Anticommutation bounds for the Kitaev model in a field on a trivalent cage of 4 triangles, 2 pentagons, 1 hexagon and 2 heptagons

With Pauli matrices X, Y, Z on 14 sites, H is the sum of
3XᵢXⱼ on i–j = 1–2, 3–4, 5–6, 7–8, 9–14, 10–11, 12–13
YᵢYⱼ on i–j = 1–3, 2–10, 4–5, 6–7, 8–9, 11–12, 13–14
ZᵢZⱼ on i–j = 1–6, 2–3, 4–12, 5–7, 8–14, 9–10, 11–13
−2Zᵢ on every site
Bound its lowest eigenvalue E₀.

Bounds, including those on the stars' eigenvalues, are rounded outwards (lower ones down, upper ones up). Percentages come from the printed bounds.

The 35 terms alone give E₀ ≥ −7×3 − 14×1 − 14×2 = −63. If strings P anticommute in pairs, (Σ cP)² = Σ c². Split H into such groups, and add up their minima:
  3X₁X₂ + Y₂Y₁₀ − 2Z₂ ≥ −√14
  3X₃X₄ + Y₁Y₃ − 2Z₃ ≥ −√14
  3X₅X₆ + Y₄Y₅ − 2Z₅ ≥ −√14
  3X₇X₈ + Y₆Y₇ − 2Z₇ ≥ −√14
  3X₉X₁₄ + Y₈Y₉ − 2Z₉ ≥ −√14
  3X₁₀X₁₁ + Y₁₁Y₁₂ − 2Z₁₁ ≥ −√14
  3X₁₂X₁₃ + Y₁₃Y₁₄ − 2Z₁₃ ≥ −√14
  the 14 terms left, one by one, ≥ −21
So E₀ ≥ −7×√14 − 7×1 − 7×2 ≥ −47.192.

Halving some terms between two groups does better:
  1.5X₁X₂ + 0.5Y₁Y₃ − 2Z₁ ≥ −√6.5
  1.5X₁X₂ + 0.5Y₂Y₁₀ − 2Z₂ ≥ −√6.5
  1.5X₃X₄ + 0.5Y₁Y₃ − 2Z₃ ≥ −√6.5
  1.5X₃X₄ + 0.5Y₄Y₅ − 2Z₄ ≥ −√6.5
  1.5X₅X₆ + 0.5Y₄Y₅ − 2Z₅ ≥ −√6.5
  1.5X₅X₆ + 0.5Y₆Y₇ − 2Z₆ ≥ −√6.5
  1.5X₇X₈ + 0.5Y₆Y₇ − 2Z₇ ≥ −√6.5
  1.5X₇X₈ + 0.5Y₈Y₉ − 2Z₈ ≥ −√6.5
  1.5X₉X₁₄ + 0.5Y₈Y₉ − 2Z₉ ≥ −√6.5
  1.5X₉X₁₄ + 0.5Y₁₃Y₁₄ − 2Z₁₄ ≥ −√6.5
  1.5X₁₀X₁₁ + 0.5Y₂Y₁₀ − 2Z₁₀ ≥ −√6.5
  1.5X₁₀X₁₁ + 0.5Y₁₁Y₁₂ − 2Z₁₁ ≥ −√6.5
  1.5X₁₂X₁₃ + 0.5Y₁₁Y₁₂ − 2Z₁₂ ≥ −√6.5
  1.5X₁₂X₁₃ + 0.5Y₁₃Y₁₄ − 2Z₁₃ ≥ −√6.5
  the 7 terms left, one by one, ≥ −7
So E₀ ≥ −14×√6.5 − 7×1 ≥ −42.694.

Or split H into stars, each with the field on a site and half of each of its bonds. Their lowest eigenvalues are at least −2.959 for {1…14}, so E₀ ≥ −41.426.

From above, take a stabilizer state with Z₃ = Z₄ = Z₅ = Z₆ = Z₇ = Z₈ = Z₁₀ = Z₁₁ = +1 and X₁X₂ = X₉X₁₄ = X₁₂X₁₃ = −1. Then Z₅Z₇ = Z₅·Z₇ = +1 (frustrated). The other 23 terms average 0, as each anticommutes with one of these (X₃X₄ with Z₃, X₅X₆ with Z₅, X₇X₈ with Z₇, X₁₀X₁₁ with Z₁₀, Y₁Y₃ with Z₃, Y₂Y₁₀ with Z₁₀, Y₄Y₅ with Z₄, Y₆Y₇ with Z₆, …). So E₀ ≤ −3×3 − 8×2 + 1 = −24.

A Lanczos vector on 16,384 states certifies E₀ ≤ −31.97688. Relative to that upper bound, the groups are 34% off, the stars 30% and the stabilizer state 25%. A moment bound minimizes ⟨H⟩ requiring only ⟨O†O⟩ ≥ 0, for O in the span of 1 and:
  the 42 single Paulis (287 moments after symmetry): E₀ ≥ −37.750, 18% off
  the 35 terms, knowing only which anticommute (Lovász): E₀ ≥ −41.413, 30% off
  the terms, with their true products (539 moments, 0.1 s): E₀ ≥ −32.564, 1.8% off

Uncertified means of each type of term:
term | Lovász | last relaxation | a ground state
XX | −0.507 | −0.722 | −0.723
YY | −0.169 | −0.241 | −0.184
ZZ | −0.845 | 0.246 | 0.385
Z | 0.845 | 0.623 | 0.650